Lower bounds from smaller clusters, for a biexciton with hole masses 2 and 1 and electron mass 3 in a plane

Four point charges move in a continuous plane, with H = Σ pᵢ²/2mᵢ + Σᵢ<ⱼ qᵢqⱼ/rᵢⱼ and ħ = 1. Particles 1 to 4 have charges −1, −1, +1, +1 and masses 3, 3, 2, 1. E is the bottom of the spectrum, at zero total momentum, with identical particles symmetric in space. Labels such as 13 name groups of particles. Bound E by splitting H.

Bounds are rounded outwards (lower ones down, upper ones up). Gaps, and percentages of them, come from the printed numbers.

If H is split into pieces, E is at least the sum of their ground energies. An attraction −g/r with kinetic energy νk²/2, where the momentum k is conjugate to the separation, has the ground energy −2g²/ν. An isolated pair has ν = 1/mᵢ + 1/mⱼ:
attracting pairs | g | ν | energy alone
13, 23 | 1 | 5/6 | −2.4
14, 24 | 1 | 4/3 | −1.5

Drop the repulsions (12, 34) and divide each particle's kinetic energy equally among its attractions. Rounded down, the pairs get ν₁₃ = ν₂₃ = 5/12; ν₁₄ = ν₂₄ = 2/3, so E ≥ −2[2 × 1/(5/12) + 2 × 1/(2/3)] = −15.600. Better, particle 1 gives 0.87 to 13 and 0.13 to 14; 2 gives 0.87 to 23 and 0.13 to 24; 3 gives 0.5 to 13 and 0.5 to 23; 4 gives 0.5 to 14 and 0.5 to 24. Then ν₁₃ = ν₂₃ = 0.54; ν₁₄ = ν₂₄ = 0.5433, and E ≥ −2[2 × 1/0.54 + 2 × 1/0.5433] ≥ −14.770.

At zero total momentum p₁ can be eliminated, and any combination Σcₙpₙ with cⱼ − cᵢ = 1 (and c₁ = 0) is conjugate to the separation of i and j. A semidefinite program picks
k₁₃ = 0.59p₂ + p₃ + 0.39p₄, ν₁₃ = 0.658
k₁₄ = 0.35p₂ + 0.23p₃ + p₄, ν₁₄ = 0.848
k₂₃ = −0.59p₂ + 0.41p₃ − 0.2p₄, ν₂₃ = 0.658
k₂₄ = −0.35p₂ − 0.12p₃ + 0.65p₄, ν₂₄ = 0.848
To three decimals, Σνk² is 0.666p₂² + 0.826p₃² + 1.333p₄² + 0.666p₂·p₃ + 0.666p₂·p₄ + 0.663p₃·p₄, and twice the kinetic energy is 0.667p₂² + 0.833p₃² + 1.333p₄² + 0.667p₂·p₃ + 0.667p₂·p₄ + 0.667p₃·p₄. Unrounded, the latter minus the former is positive semidefinite. So E ≥ −2[2 × 1/0.658 + 2 × 1/0.848] ≥ −10.797.

A triple can also keep part of a repulsion. Each takes a positive part of the kinetic form, which fixes its three ν (rounded here, with their shares of the isolated values; the rest of each is spent in triples that lack that pair). Its energy is at least inf (hφ)/φ for its Hamiltonian h and any φ > 0 (Barta). Here log φ is a polynomial of 255 terms in compactified distances, and Bernstein expansions verify the infimum. With optimized shares:
134 (and likewise 234): potential −0.35/r₁₃ − 0.58/r₁₄ + 0.5/r₃₄, with ν₁₃ = 0.2755 (33%), ν₁₄ = 0.6023 (45%), ν₃₄ = 0.1844 (12%). Its pair 14 alone would have −1.117, and the triple is above −1.1354.
123: potential −0.65/r₁₃ − 0.65/r₂₃ + 0.7/r₁₂, with ν₁₃ = 0.5340 (64%), ν₂₃ = 0.5340 (64%), ν₁₂ = 0.1191 (18%). Its pair 13 alone would have −1.582, and the triple is above −1.8335.
124: potential −0.42/r₁₄ − 0.42/r₂₄ + 0.3/r₁₂, with ν₁₄ = 0.5853 (44%), ν₂₄ = 0.5853 (44%), ν₁₂ = 0.0394 (5.9%). Its pair 14 alone would have −0.6028, and the triple is above −0.9299.
So E ≥ −2 × 1.1354 − 1.8335 − 0.9299 ≥ −5.035.

From above, 200 correlated Gaussians give E ≤ −4.305, in ball arithmetic. Relative to that energy:
pieces | E ≥ | gap | seconds
pairs, equal shares | −15.600 | 262% | –
pairs, tuned shares | −14.770 | 243% | –
pairs, mixed momenta | −10.797 | 151% | 0.03
triples | −5.035 | 17% | 270
Thus −5.035 ≤ E ≤ −4.305, from the row for triples. Triples close 89% of the gap that pairs leave.

The rest is uncertified. The triples' own trial energies add up to −4.976, so up to about 8.1% of their gap comes from bounding them, and the rest from the splitting. With the repulsions dropped, the best triples would give about −10.3. In the Gaussian state the repulsion is 1.75 (12) and 1.63 (34), or 52% of the pairs' gap of 6.492. Each triple's mean in that state exceeds its bound. The last column is the loss, relative to |E|, of the best splitting without that triple and its copies.
triple | mean | excess, over all copies | loss without it
134 (×2) | −0.9153 | 0.4402 | 42%
123 | −1.6940 | 0.1395 | 25%
124 | −0.7813 | 0.1486 | 6.1%

The relaxations' optimal ⟨1/r⟩, beside the Gaussian state's:
pairs | coupling | pairs' optimum | triples' optimum | Gaussians
12 | +1 | dropped | 1.6 | 1.75
13, 23 | −1 | 6.08 | 3.6 | 3.56
14, 24 | −1 | 4.72 | 2.8 | 2.44
34 | +1 | dropped | 1.3 | 1.63